Frustrating spins 7/2 on a butterfly

All 4 sites have spin s = 7/2. H = Σ J Sᵢ·Sⱼ over 5 bonds:
J = 3 on 2–3, 2–4
J = 2 on 1–2
J = x on 1–3, 1–4
As x rises from 0, bound the first point x* at which the ground state's total spin changes.

Bounds are rounded outwards (lower ones down, upper ones up), and the intercepts and slopes of the states' lines are rounded up. Percentages come from the printed bounds.

Write H = A + xB. For x ≤ 0, Lieb–Mattis applies to the sublattices {1,3,4} and {2}, of spins 3×7/2 = 21/2 and 7/2, so S = 7. Let E be the lowest energy with S = 7, and F that of the other 14 sectors. Certified diagonalization (<0.1 s) gives, at x = 0:
S | multiplets | energy ≥ | slope ⟨B⟩ ≤
3 | 38 | −77.335 | −11.853
4 | 42 | −84.554 | −4.312
5 | 43 | −92.043 | 4.251
6 | 41 | −99.727 | 13.828
7 | 36 | −107.557 | 24.412
8 | 28 | −86.425 | 24.335
9 | 21 | −62.583 | 24.277
10 | 15 | −36.011 | 24.246
The 7 sectors left out have energy ≥ −70.515.

Split B into solvable pieces, with S(…) summing spins:
  S₁·S(3,4) ≥ −(7/2)×(7 + 1) = −28
So B ≥ −28. By Weyl, F ≥ −99.727 − 28x while E's state at x = 0 gives E ≤ −107.556 + 24.412x, so x* ≥ 7.829/52.412 ≥ 0.149.

E and F are concave, so they lie above their chords and below their states' lines ⟨A⟩ + x⟨B⟩. The spin holds while one of E's lines is under F's chords, and has changed once one of F's lines is under E's chords. A coarse scan first finds the spin changed at x = 1, so start there.
x = 1: E ≥ −83.204 with line −107.458 + 24.256x, and F ≥ −89.427 (S = 3) with line −76.939 − 12.487x.
  −107.556 + 24.412x minus F's chord is −7.829 at 0 and 6.283 at 1, so x* ≥ 1×7.829/14.112 ≥ 0.55.
  S = 6's line from x = 0, −99.726 + 13.828x, minus E's chord is 7.831 at 0 and −2.694 at 1, so x* ≤ 1×7.831/10.525 ≤ 0.75.
x = 0.6: E ≥ −92.927 with line −107.535 + 24.348x, and F ≥ −91.463 (S = 6) with line −99.683 + 13.703x.
  [0, 0.6] is safe: at worst, at 0.6, −92.926 < −91.463.
  −107.535 + 24.348x minus F's chord is −1.4632 at 0.6 and 6.24 at 1, so x* ≥ 0.6 + 0.4×1.4632/7.7032 ≥ 0.675.
  −99.683 + 13.703x minus E's chord is 1.4658 at 0.6 and −2.776 at 1, so x* ≤ 0.6 + 0.4×1.4658/4.2418 ≤ 0.739.
x = 0.77: E ≥ −88.791 with line −107.513 + 24.317x, and F ≥ −89.138 (S = 6) with line −99.641 + 13.642x.
  −107.513 + 24.317x minus F's chord is −1.4598 at 0.6 and 0.34909 at 0.77, so x* ≥ 0.6 + 0.17×1.4598/1.80889 ≥ 0.7371.
  −99.641 + 13.642x minus E's chord is 1.4712 at 0.6 and −0.34566 at 0.77, so x* ≤ 0.6 + 0.17×1.4712/1.81686 ≤ 0.7377.

So 0.7371 ≤ x* ≤ 0.7377. The width is 0.081% of the lower end, and Weyl's bound reached 20% of that end. To first order in x, S = 6 would cross at (−99.727 + 107.557)/(24.412 − 13.828) ≈ 0.740. Classical spins start to cant near 0.750. Further diagonalization finds a ground state with S = 6 at x = 0.74; S = 3 at x = 1; S = 0 at x = 2, 3, 4, 6, 10 and 20.